Effective mass along ∇x from the ground state's density, in a monoclinic lattice with space group P2₁/m

In the infinite continuum, H = −∇² + (∇²√ρ)/√ρ has ground state √ρ, where

ρ = 1 − 0.5 C₁ + 0.15 C₂ + 0.35 C₃
C₁ = cos x
C₂ = cos(x − z)
C₃ = sin x sin y

The coordinates are the phases of the reciprocal basis vectors, in which ∇² = ∂x² + 0.5∂x∂z + 1.25∂y² + 1.5∂z². For small k along ∇x the lowest band is φ|k|². Bound φ = m/m*, which is also a mean-field condensate's superfluid fraction at this density.

Bounds are rounded outwards (lower ones down, upper ones up). Percentages come from the printed numbers.

For periodic u, the state √ρ exp(iκ(x + u)) has energy κ²J, where J = ⟨ρ|∇(x + u)|²⟩ is a mean over the cell. The best u is exact to order κ², so φ = min J. Subdividing the cell proves 0.23 ≤ ρ ≤ 1.77, so φ ≥ 0.23. By Cauchy–Schwarz, any conserved current also gives a lower bound. A uniform one gives φ ≥ 1/⟨1/ρ⟩ ≥ 0.80. At fixed x, ρ averages to 1 − 0.5 cos x, so the best u(x) gives the harmonic mean of that, φ ≤ 0.87.

Any u has a residual r = ∇·ρ∇(x + u), and correcting it would lower J by exactly ⟨r (−∇·ρ∇)⁻¹ r⟩. Replacing ρ there by its extremes puts the minimum between J − R/0.23 and J − R/1.77, where R = ⟨r (−∇²)⁻¹ r⟩. These twelve waves are needed, with −∇²f = tf:

wave | t | mean square
f₁ = sin x | 1 | 1/2
f₂ = sin(x − z) | 2 | 1/2
f₃ = cos x sin y | 2.25 | 1/4
f₄ = sin y | 1.25 | 1/2
f₅ = sin z | 1.5 | 1/2
f₆ = sin y cos z | 2.75 | 1/4
f₇ = sin 2x | 4 | 1/2
f₈ = sin(2x − z) | 4.5 | 1/2
f₉ = cos 2x sin y | 5.25 | 1/4
f₁₀ = cos(2x − z) sin y | 5.75 | 1/4
f₁₁ = sin(2x − 2z) | 8 | 1/2
f₁₂ = sin 2x cos 2y | 9 | 1/4

∇x·∇C₁ = −f₁, ∇x·∇C₂ = −0.75 f₂ and ∇x·∇C₃ = f₃. So u = 0 has r = 0.5 f₁ − 0.1125 f₂ + 0.35 f₃ and R = 0.5²×(1/2)/1 + 0.1125²×(1/2)/2 + 0.35²×(1/4)/2.25 ≈ 0.1418, giving 0.38 ≤ φ ≤ 0.92, which gains nothing from below. Next vary u in f₁, f₂ and f₃.

−∇·(C₁∇f₁) = f₇
−∇·(C₂∇f₁) = (1/8) f₅ + (7/8) f₈
−∇·(C₃∇f₁) = −f₉
−∇·(C₁∇f₂) = −(5/8) f₅ + (11/8) f₈
−∇·(C₂∇f₂) = 2 f₁₁
−∇·(C₃∇f₂) = (5/8) f₆ − (11/8) f₁₀
−∇·(C₁∇f₃) = (5/8) f₄ + (13/8) f₉
−∇·(C₂∇f₃) = (3/4) f₆ + (3/2) f₁₀
−∇·(C₃∇f₃) = (1/2) f₇ − (9/8) f₁₂

With coefficients c₁, c₂ and c₃, J = 1 − 0.5 c₁ + 0.1125 c₂ − 0.175 c₃ + 0.5 c₁² + c₂² + 0.5625 c₃². Near its minimum, u = 0.5 f₁ − 0.06 f₂ + 0.16 f₃ has J ≈ 0.8583 and
r = 0.0075 f₂ − 0.01 f₃ + 0.05 f₄ + 0.009375 f₅ − 0.004875 f₆ + 0.222 f₇ − 0.106875 f₈ + 0.305 f₉ − 0.064875 f₁₀ + 0.018 f₁₁ + 0.063 f₁₂.
Then R ≈ 0.01323 (its largest parts being 47% from f₇, 33% from f₉ and 9.6% from f₈), so 0.800 ≤ φ ≤ 0.851. The best u has the symmetry of ∇x·∇ρ, and all such waves up to a cutoff give:

symmetrized waves in u | J ≤ | φ ≥ | φ ≤ | width/(1 − φ) | time
5 with t ≤ 2.25 | 0.858 | 0.803 | 0.851 | 30% | 1 ms
11 with t ≤ 4.5 | 0.850 | 0.823 | 0.846 | 15% | 0.9 ms
25 with t ≤ 8 | 0.8439 | 0.8370 | 0.8430 | 3.8% | 1 ms
56 with t ≤ 14.75 | 0.84211 | 0.84126 | 0.84200 | 0.47% | 10 ms
124 with t ≤ 26.25 | 0.841869 | 0.841793 | 0.841859 | 0.042% | 17 ms
274 with t ≤ 46.5 | 0.8418463 | 0.8418419 | 0.8418458 | 0.0025% | 20 ms

So 1.1878659 ≤ m*/m ≤ 1.1878715. Second order in ρ − 1 gives 1 − 0.1418, which is provably too high, by about 10% of 1 − φ. Along ∇y, φ lies in [0.981, 0.982], so that direction is lighter. Along ∇z, φ lies in [0.987, 0.988], so that direction is lighter.

Changing the modulation gives:

ρ | second order | certified φ
1 − 0.25 C₁ + 0.075 C₂ + 0.175 C₃ | 0.965 | [0.963, 0.964]
1 + 0.15 C₂ + 0.35 C₃ | 0.983 | [0.982, 0.983]
1 − 0.5 C₁ + 0.35 C₃ | 0.861 | [0.847, 0.848]
1 − 0.5 C₁ + 0.15 C₂ | 0.872 | [0.860, 0.861]